Temple and Schur bounds for Fe₂Cr₂ as a butterfly

Sites 1, 2 are Fe³⁺ (s = 5/2); sites 3, 4 are Cr³⁺ (s = 3/2). H = Σ J Sᵢ·Sⱼ over 5 bonds (model values, cm⁻¹):
J = 40 on 1–4
J = 30 on 1–3, 2–3, 2–4
J = 20 on 1–2
Bound E(S), the lowest energy of total spin S, and find the ground state's spin.

Bounds are rounded outwards (lower ones down, upper ones up), and the squared elements w and the terms of Schur's sum are rounded up. Errors and differences come from the printed numbers.

With S(…) summing spins, H is H₀ = 20 S₁·S₂ + 30 S(1,2)·S(3,4) plus V = 10 S₁·S₄. If S(1,2) and S(3,4) have spins a and b, H₀ has Kambe's levels ε = −5 a(a+1) − 15 b(b+1) + 15 S(S+1) − 175. Also 10 S₁·S₄ ≥ −10×(3/2)×(5/2 + 1) = −52.5.

By Weyl, a sector's nth level is at least its nth ε − 52.5; ρ is this bound for n = 2. Its first Kambe state has ⟨H⟩ = η ≥ E, where each bond of V adds J × projection factors × the dot product of the groups it joins. V's squared elements w to other states follow from 6j symbols, and only nonzero ones are listed. Temple gives E ≥ η − Σw/(ρ − η) if η < ρ. The Schur complement gives E ≥ L if L < ρ and Σ w/(ε − 52.5 − L) ≤ η − L.

S = 1, 10 multiplets: (a, b) = (4, 3) at ε = −425, (3, 3) at −385, (2, 3) at −355, (3, 2) at −295, …
  η = −425 + 10×(1/2)×(1/2)×(−15) = −462.5, and ρ = −437.5.
  To (3, 3) at −385: w = 10²×15/28 < 53.58
  To (3, 2) at −295: w = 10²×15/7 < 214.3
  Temple: E ≥ −462.5 − 267.88/25 ≥ −473.22.
  Schur: L = −466.18 works, as 53.58/28.68 + 214.3/118.68 ≤ 1.869 + 1.806 = 3.675 ≤ 3.68.

S = 2, 14 multiplets: (a, b) = (5, 3) at ε = −415, (4, 3) at −365, (3, 3) at −325, (2, 3) at −295, …
  η = −415 + 10×(1/2)×(1/2)×(−18) = −460, and ρ = −417.5.
  To (4, 3) at −365: w = 10²×11/24 < 45.84
  To (4, 2) at −275: w = 10²×55/48 < 114.6
  Temple: E ≥ −460 − 160.44/42.5 ≥ −463.78.
  Schur: L = −461.89 works, as 45.84/44.39 + 114.6/134.39 ≤ 1.033 + 0.853 = 1.886 ≤ 1.89.

S = 0, 4 multiplets: (a, b) = (3, 3) at ε = −415, (2, 2) at −295, (1, 1) at −215, (0, 0) at −175.
  η = −415 + 10×(1/2)×(1/2)×(−12) = −445, and ρ = −347.5.
  To (2, 2) at −295: w = 10²×243/80 = 303.75
  Temple: E ≥ −445 − 303.75/97.5 ≥ −448.12.
  Schur: L = −448.03 works, as 303.75/100.53 ≤ 3.022 ≤ 3.03.

Diagonalization certifies −464.90207 ≤ E(1) ≤ −464.90206. Errors from that upper end, relative to η − E ≈ −462.5 + 464.90206 = 2.40206, with Schur and Ritz keeping the lowest Kambe states exactly:
  Weyl: ≥ −477.5 (524%)
  Temple: ≥ −473.22 (346%)
  1 state: ≥ −466.18 (53%), ≤ −462.5 (100%)
  2 states: ≥ −465.24 (14%), ≤ −463.54 (57%)
  3 states: ≥ −465.22 (13%), ≤ −463.57 (55%)
  5 states: ≥ −464.9056 (0.15%), ≤ −464.885 (0.71%)
  9 states: ≥ −464.90210 (<0.01%), ≤ −464.90195 (<0.01%)
Second-order perturbation theory, −462.5 − 53.58/40 − 214.3/130 ≈ −465.49, is too low by 24% of η − E.

For other spins Weyl gives E(3) ≥ −377.5 from (5, 3), E(4) ≥ −257.5 from (5, 3), E(5) ≥ −107.5 from (5, 3), and no less for the rest. So S = 1 is lowest, by between −461.89 + 464.90206 = 3.01206 and −460 + 464.90207 = 4.90207 cm⁻¹.